Temple and Schur bounds for Cr₃ as a triangle

All 3 sites are Cr³⁺ (s = 3/2). H = Σ J Sᵢ·Sⱼ over 3 bonds (model values, cm⁻¹):
J = 9 on 2–3
J = 8 on 1–2
J = 7 on 1–3
Bound E(S), the lowest energy of total spin S, and find the ground state's spin.

Bounds are rounded outwards (lower ones down, upper ones up), and the terms of Schur's sum are rounded up. Errors and differences come from the printed numbers.

With S(…) summing spins, H is H₀ = 7 S₁·S₃ + 8 S(1,3)·S₂ plus V = S₂·S₃. If S(1,3) has spin a, H₀ has Kambe's levels ε = −0.5 a(a+1) + 4 S(S+1) − 41.25. Also S₂·S₃ ≥ −(3/2)×(3/2 + 1) = −3.75.

By Weyl, a sector's nth level is at least its nth ε − 3.75; ρ is this bound for n = 2. Its first Kambe state has ⟨H⟩ = η ≥ E, where each bond of V adds J × projection factors × the dot product of the groups it joins. V's squared elements w to other states follow from 6j symbols, and only nonzero ones are listed. Temple gives E ≥ η − Σw/(ρ − η) if η < ρ. The Schur complement gives E ≥ L if L < ρ and Σ w/(ε − 3.75 − L) ≤ η − L.

S = 3/2, 4 multiplets: a = 3 at ε = −32.25, 2 at −29.25, 1 at −27.25, 0 at −26.25.
  η = −32.25 + 1×(1/2)×(−6) = −35.25, and ρ = −33.
  To a = 2 at −29.25: w = 63/80 = 0.7875
  Temple: E ≥ −35.25 − 0.7875/2.25 ≥ −35.600.
  Schur: L = −35.558 works, as 0.7875/2.558 ≤ 0.3079 ≤ 0.308.

S = 1/2, 2 multiplets: a = 2 at ε = −41.25, 1 at −39.25.
  η = −41.25 + 1×(1/2)×(−9/2) = −43.5, and ρ = −43.
  To a = 1 at −39.25: w = 3/4 = 0.75
  Temple: E ≥ −43.5 − 0.75/0.5 ≥ −45.000.
  Schur: L = −44.152 works, as 0.75/1.152 ≤ 0.6511 ≤ 0.652.

Diagonalization certifies −35.43119 ≤ E(3/2) ≤ −35.43118. Errors from that upper end, relative to η − E ≈ −35.25 + 35.43118 = 0.18118, with Schur and Ritz keeping the lowest Kambe states exactly:
  Weyl: ≥ −36 (314%)
  Temple: ≥ −35.600 (93%)
  1 state: ≥ −35.558 (70%), ≤ −35.25 (100%)
  2 states: ≥ −35.4398 (4.8%), ≤ −35.418 (7.3%)
  3 states: ≥ −35.43188 (0.39%), ≤ −35.43029 (0.49%)
Second-order perturbation theory, −35.25 − 0.7875/3 ≈ −35.513, is too low by 45% of η − E.

For other spins Weyl gives E(5/2) ≥ −16 from a = 3, E(7/2) ≥ 12 from a = 3, E(9/2) ≥ 48 from a = 3. So S = 1/2 is lowest, by between −35.43119 + 43.5 = 8.06881 and −35.43118 + 44.152 = 8.72082 cm⁻¹.